Slowest relaxation of exchange of single quanta between equally spaced levels

N particles react by
A + C ⇌ 2B, k = 3 forward, 1 back
A + D ⇌ B + C, k = 1 forward, 3 back
A + E ⇌ B + D, k = 3 forward, 1 back
B + D ⇌ 2C, k = 1 forward, 9 back
B + E ⇌ C + D, k = 1 forward, 1 back
C + E ⇌ 2D, k = 9 forward, 1 back
at rates k·nn′/N, or k·n(n − 1)/N for like reactants. Bound the master equation's least nonzero decay rate Δ, over all compositions, as N → ∞.

All bounds are rounded outwards (lower ones down, upper ones up). The percentage width comes from the printed bounds.

Write dp/dt = −Hp/N. Detailed balance holds at A:B:C:D:E = 3:3:1:3:1, so H is similar to a sum of positive terms hᵢⱼ, one for each pair of particles. It conserves n(B) + 2n(C) + 3n(D) + 4n(E). Two particles: H = [[3,−2], [−3,2]] on AC,BB; H = [[1,−3], [−1,3]] on AD,BC; H = [[3,−1,0], [−3,2,−18], [0,−1,18]] on AE,BD,CC; H = [[1,−1], [−1,1]] on BE,CD; H = [[9,−2], [−9,2]] on CE,DD; and H = 0 on any other pair. So a pair term has norm at most 19.067.

Upper bounds. The fractions obey a′ = −3ac − ad − 3ae + b² + 3bc + bd, b′ = 6ac + ad + 3ae − 2b² − 3bc − 2bd − be + 9c² + cd, c′ = −3ac + ad + b² − 3bc + 2bd + be − 18c² − cd − 9ce + d², d′ = −ad + 3ae + 3bc − 2bd + be + 9c² − cd + 18ce − 2d², e′ = −3ae + bd − be + cd − 9ce + d². Near an equilibrium, linear observables are eigenfunctions up to an error of order 1/√N, so each nonzero eigenvalue x of the linearized dynamics is at least Δ. Among the species present, its matrix is minus the Jacobian. For absent species it is instead minus the rate matrix of one such particle in that background, which counts as lost when a reaction leaves two of them. A search for equilibria with low x gave these examples. By composition A:B:C:D:E,
1:0:0:0:0 has [[0,0,0,0,0], [0,0,0,0,0], [0,0,3,0,0], [0,0,0,1,0], [0,0,0,0,3]], x²(x − 1)(x − 3)² = 0, so Δ ≤ 1.
0:0:0:0:1 has [[3,0,0,0,0], [0,1,0,0,0], [0,0,9,0,0], [0,0,0,0,0], [0,0,0,0,0]], x²(x − 1)(x − 3)(x − 9) = 0, so Δ ≤ 1.
1:6:12:216:432 has [[1548,−264,−15,−5,3], [−1584,924,−420,−1,3], [−180,−840,4557,−433,102], [−1080,−36,−7794,889,−225], [1296,216,3672,−450,117]]/667, so Δ ≤ 0.9415.
3:3:1:3:1 has [[9,−12,0,0,9], [−12,22,−30,2,−6], [0,−10,66,−14,6], [0,2,−42,22,−30], [3,−2,6,−10,21]]/11, x²(1331x³ − 16940x² + 60126x − 65088) = 0, so Δ ≤ 2.380.
3:6:4:24:16 has [[84,−48,−9,−3,9], [−96,100,−96,5,−3], [−12,−64,339,−59,30], [−24,20,−354,115,−87], [48,−8,120,−58,51]]/53, x²(148877x³ − 1935401x² + 6489267x − 6213375) = 0, so Δ ≤ 1.738.

Lower bounds. H² sums products of pair terms that coincide (≥ 0), share one particle (T) or are disjoint (R ≥ 0). If T + tR ≥ κH for n particles and some fixed t, averaging over the n-subsets of N particles gives T + tR(n − 3)/(N − 3) ≥ κH(N − 2)/(n − 2). For large N the left side is at most H², so Δ ≥ κ/(n − 2). For n = 3, κ is the least generalized eigenvalue away from the zero mode. On the classes of connected states on which H acts, leaving out repeated spectra:
AAC,ABB: H = [[6,−2], [−6,2]], T = [[18,−6], [−18,6]], κ = 3
AAD,ABC,BBB: H = [[2,−3,0], [−2,6,−6], [0,−3,6]], T = [[2,−12,18], [−8,33,−42], [6,−21,24]], κ² − 5κ − 5 = 0, κ = (5 − 3√5)/2
AAE,ABD,ACC,BBC: H = [[6,−1,0,0], [−6,3,−18,−6], [0,−1,24,−2], [0,−1,−6,8]], T = [[18,−4,0,6], [−24,10,−90,−6], [0,−5,234,−48], [6,−1,−144,48]], 5κ³ − 83κ² + 320κ − 321 = 0, κ = 1.611
ABE,ACD,BBD,BCC: H = [[4,−1,−2,0], [−1,5,−2,−6], [−3,−3,6,−18], [0,−1,−2,24]], T = [[9,−1,−8,24], [−1,17,2,−114], [−12,3,24,−162], [4,−19,−18,252]], 8κ³ − 121κ² + 396κ − 335 = 0, κ = 1.361
ACE,ADD,BBE,BCD,CCC: H = [[15,−2,−2,−1,0], [−9,4,0,−3,0], [−3,0,4,−1,0], [−3,−2,−2,6,−54], [0,0,0,−1,54]], T = [[126,−14,−26,−8,0], [−63,10,24,−9,162], [−39,8,10,−5,54], [−24,−6,−10,62,−2160], [0,2,2,−40,1944]], 12κ⁴ − 568κ³ + 5089κ² − 7710κ − 12756 = 0, κ = −0.9679
ADE,BCE,BDD,CCD: H = [[4,−3,−2,0], [−1,13,−2,−2], [−3,−9,6,−18], [0,−1,−2,20]], T = [[9,−21,−4,24], [−7,79,−10,−26], [−6,−45,24,−90], [4,−13,−10,92]], 18κ³ − 225κ² + 836κ − 845 = 0, κ = 1.639
AEE,BDE,CCE,CDD: H = [[6,−1,0,0], [−6,3,−18,−2], [0,−1,36,−2], [0,−1,−18,4]], T = [[18,−4,0,2], [−24,8,−306,26], [0,−17,810,−56], [6,13,−504,28]], 3κ³ − 71κ² + 30κ + 507 = 0, κ = −2.363
CEE,DDE: H = [[18,−2], [−18,2]], T = [[162,−18], [−162,18]], κ = 9
That proves nothing.
For n = 4, t = 1, κ is the least generalized eigenvalue away from the zero mode. On the worst classes of connected states on which H acts:
ABEE,ACDE,ADDD,BBDE,BCCE,BCDD,CCCD: H = [[8,−1,0,−2,0,0,0], [−2,17,−6,−2,−6,−2,0], [0,−9,9,0,0,−3,0], [−6,−3,0,8,−18,−2,0], [0,−1,0,−2,43,−2,−3], [0,−3,−3,−2,−18,11,−54], [0,0,0,0,−1,−2,57]], T + R = [[50,−17,6,−20,24,6,0], [−34,231,−84,−20,−264,−12,72], [18,−126,66,24,108,−30,162], [−60,−30,24,58,−504,8,162], [8,−44,12,−56,1364,−74,−186], [18,−18,−30,8,−666,196,−2538], [0,4,6,6,−62,−94,2328]], κ = −0.4455
ADEE,BCEE,BDDE,CCDE,CDDD: H = [[7,−3,−2,0,0], [−1,23,−2,−2,0], [−6,−18,7,−18,−3], [0,−2,−2,38,−6], [0,0,−1,−18,9]], T + R = [[36,−42,−12,24,6], [−14,358,−32,−82,18], [−36,−288,62,−360,66], [8,−82,−40,1048,−210], [6,54,22,−630,120]], 340κ⁴ − 16313κ³ + 206951κ² − 487486κ − 1144440 = 0, κ = −1.409
AEEE,BDEE,CCEE,CDDE,DDDD: H = [[9,−1,0,0,0], [−9,4,−18,−2,0], [0,−1,54,−2,0], [0,−2,−36,13,−12], [0,0,0,−9,12]], T + R = [[54,−8,0,2,0], [−72,18,−612,6,24], [0,−34,2268,−110,24], [18,6,−1980,228,−168], [0,18,324,−126,120]], 4κ⁴ − 231κ³ + 2688κ² − 4024κ − 28704 = 0, κ = −2.411
That proves nothing.

Lower bounds on Δ as n grows. Knabe's version uses only the n-particle gap ε and the pair term's norm, and the other columns are κ/(n − 2):
n | largest matrix | gap ε of H ≥ | Knabe (ε − 19.067)/(n − 2) | t = 0 | t = 1 | t = 100 | seconds
3 | 5 | 2.291 | none | fails (≈ −2.4) | fails (≈ −2.4) | fails (≈ −2.4) | 0.03
4 | 8 | 3.137 | none | fails (≈ −1.2) | fails (≈ −1.2) | fails (≈ −1.1) | 0.04
5 | 12 | 4.066 | none | fails (≈ −0.76) | fails (≈ −0.67) | fails (≈ −0.35) | 0.05
7 | 24 | 5.735 | none | fails (≈ −0.18) | fails (≈ −0.045) | 0.148 | 0.1
10 | 55 | 8.403 | none | 0.168 | 0.295 | 0.455 | 0.5
15 | 150 | 12.89 | none | 0.425 | 0.528 | 0.646 | 2

So 0.646 ≤ Δ ≤ 0.9415, a width of 31% of the upper bound. A worst state (uncertified) at n = 15, t = 100 has mean composition 1:4:2:33:60%, against <1:1:2:32:65% for the best equilibrium above.